Ising model on the half-garnet lattice, with J₁ and J₃

The infinite half-garnet lattice has sites (3,0,−2), (2,1,0), (−2,3,0), (0,2,1), (1,0,2), (0,−2,3), repeated with periods (4,4,4), (4,−4,4) and (−4,4,4), with metric R² = x² + y² + z². Each site has a spin σ = ±1, and H = Σ J σᵢσⱼ, counting each pair once, with couplings labelled by symmetry class.

class | R² | example | pairs per site
1 | 6 | (2,1,0) to (0,2,1) | 2
3 | 22 | (−2,3,0) to (1,0,2) | 2

Bound the ground-state energy per site, E₀, for (J₁, J₃) = (4, 1), (−4, 3) and (1, 1).

With spatial averages C = ⟨σᵢσⱼ⟩, the energy per site is E = 2J₁C₁ + 2J₃C₃. An inequality that holds in every state of a small cluster can be averaged over all the cluster's symmetry images. That makes it a linear constraint on these moments in any configuration, periodic or not. Below, a, b, c, … are the values on a cluster's sites, in order, and brackets give the classes of their pairs. Each step adds a constraint that the last optimum violates, and minimizes E again. The steps were picked from a wider search, with the final certificate known.

For (4, 1), E = 8C₁ + 2C₃. Term by term, E ≥ −10 at the moments (C₁, C₃) = (−1, −1).
On the equilateral triangle a (2,1,0), b (0,2,1), c (1,0,2) [all pairs in class 1], ⟨(a+b+c)²⟩ = 3 + 6C₁ ≥ 1, as the sum is odd, so L₁ = 1 + 3C₁ ≥ 0. It was −2 at the last optimum; now linear programming gives E ≥ −14/3 at (−1/3, −1).
On the triangle a (3,0,−2), b (2,1,0), c (0,2,1) [ab, bc in class 1; ac in 3], (a+b+c)² ≥ 1 gives L₂ = 1 + 2C₁ + C₃ ≥ 0. It was −2/3; now E ≥ −10/3 at (−1/3, −1/3).
The certificate is E + 10/3 = (4/3)L₁ + 2L₂, in which no term is negative. From above, a search of periodic cells suggests σ = −1 only where z ≡ 1, 2 mod 4 (6-site cell). Per cell 8 of 12 and 8 of 12 pairs are antiparallel, which matches the optimum, so E₀ = −10/3.
Relative to the ordering energy (a uniformly random configuration’s energy minus this one’s), 10/3, the gap went 200%, 40%, 0, and dropping one constraint reopens it to 80% (L₁) or 40% (L₂). In this structure (0,2,1) and (0,6,3) and their periodic copies can each change at no cost, and no two share a term, so the residual entropy is at least (1/3) ln 2 per site.

For (−4, 3), E = −8C₁ + 6C₃. With L₁ and L₂, E ≥ −14 at (1, −1).
On the sites of L₂, (a−b+c)² ≥ 1 gives L₃ = 1 − 2C₁ + C₃ ≥ 0. It was −2; now E ≥ −6 at (0, −1).
On a (0,2,1), b (2,1,0), c (0,−2,3), d (−2,−5,0), e (−4,−2,−3), f (−6,1,0), g (−3,4,−2) [ab in 1; bc, cd, de, ef, fg, ga in 3], one of a ≠ b, b ≠ c, c ≠ d, d ≠ e, e ≠ f, f ≠ g, g ≠ a must fail. Their failure rates obey (1 + C₁)/2 + 6(1 + C₃)/2 ≥ 1, or L₄ = 5 + C₁ + 6C₃ ≥ 0. It was −1; now E ≥ −74/13 at (1/13, −11/13).
On a (0,2,1), b (−3,4,−2), c (−6,1,0), d (−4,−2,−3), e (−2,−5,0), f (1,−8,2), g (4,−6,−1), k (6,−3,−4), l (3,0,−2) [ab, bc, cd, de, ef, fg, gk, kl, la in class 3], one of a ≠ b, b ≠ c, c ≠ d, d ≠ e, e ≠ f, f ≠ g, g ≠ k, k ≠ l, l ≠ a must fail. Their failure rates obey 9(1 + C₃)/2 ≥ 1, or L₅ = 7 + 9C₃ ≥ 0. It was −8/13; now E ≥ −50/9 at (1/9, −7/9).
The certificate is E + 50/9 = 4L₃ + (2/9)L₅. Take σ = −1 only where z ≡ 0, 1, 5 mod 6 (18-site cell). Per cell 16 of 36 and 32 of 36 pairs are antiparallel, which matches the optimum, so E₀ = −50/9.
Relative to the ordering energy, 50/9, the gap went 152%, 8.0%, 2.5%, 0, and dropping one constraint reopens it to 128% (L₃) or 2.5% (L₅). For general couplings the multipliers are −J₁ on L₃ and (J₁ + 2J₃)/9 on L₅. Varying J₃ alone, the proof holds for J₃ ≥ 2. Below 2 the structure is beaten by σ = +1 everywhere, with moments (1, 1).

For (1, 1), E = 2C₁ + 2C₃. With L₁ to L₅, E ≥ −16/9 at (−1/9, −7/9).
On a (1,0,−6), b (0,−2,−5), c (−2,−3,−4), d (−4,−2,−3), e (4,−2,−3), f (−3,−4,−2), g (−5,0,−2), k (3,0,−2), l (−3,4,−2), m (−2,−5,0), o (−6,1,0), p (2,1,0), r (−2,3,0), s (0,−6,1), t (0,2,1), u (1,0,2), v (0,−2,3), w (−2,−3,4), add these lines, whose means follow the arrows:
  3(bc + cd + cf + df + dg + fm + kp + pt + pu + rt + tu + uv) + ab + ek + go + lr + ms + vw → 42C₁
  6(ac + ae + do + ep + fs + lo + lt + sw + uw) + 4(bf + bk + cg + dm + gr + kt + mv + pv + ru) → 90C₃
  bg + bm + gm + kr + kv + rv − (ad + cs + eu + fo + lp + tw) → 0, in a further class 4, with R² = 38
  2(al + es + ow) − 2(cp + dt + fu) → 0, in a further class 5′, with R² = 48
Over 2¹⁸ states the least sum is −72, so L₆ = 12 + 7C₁ + 15C₃ ≥ 0. It was −4/9; now E ≥ −40/23 at (−3/23, −17/23).
The certificate is E + 40/23 = (16/23)L₂ + (2/23)L₆. Take σ = −1 only at (3,0,−10), (−6,1,−8), (2,1,−8), (−2,3,−8), (−2,−3,−4), (2,−1,−4), (−2,5,−4), (2,7,−4), (4,−2,−3), (−5,0,−2), (5,4,−2), (−6,1,0), (6,3,0), (0,2,1), (−1,−4,2), (1,0,2), (−1,4,2), (1,8,2), (−2,−3,4), (−5,0,6), (3,0,6), (−3,4,6), (5,4,6), (−4,2,7), (2,1,8), (6,3,8), (1,0,10), (0,6,11), (2,−1,12), (3,0,14), with periods (8,8,0), (8,−8,0), (4,4,20) (60-site cell). Per cell 72 of 120 and 96 of 120 pairs are antiparallel, and the moments are (−1/5, −3/5), so −40/23 ≤ E₀ ≤ −8/5. The gap, (2/23)·(8/5) = 16/115, comes from L₆ = 8/5. The search did not close it.
Relative to the ordering energy, 8/5, the gap went 11%, 8.7%, and dropping one constraint widens it to 22% (L₂) or 11% (L₆). The simpler choice of σ = −1 only at (0,2,−7), (1,8,−6), (0,6,−5), (2,−1,−4), (2,7,−4), (−4,2,−1), (−2,−5,0), (6,−5,0), (−6,1,0), (2,1,0), (6,3,0), (2,9,0), (0,2,1), (−1,−4,2), (7,−4,2), (1,0,2), (0,6,3), (−2,−3,4), (−2,5,4), (2,7,4), (3,0,6), (2,1,8), (0,−6,9), (1,0,10), with periods (8,0,−8), (4,4,12), (0,16,0) (48-site cell) has moments (−5/24, −7/12), so the certificate's nonzero term is L₆ = 43/24, and it lies (2/23)·(43/24) = 43/276 above the lower bound.

The searches whose results were kept took 2 s.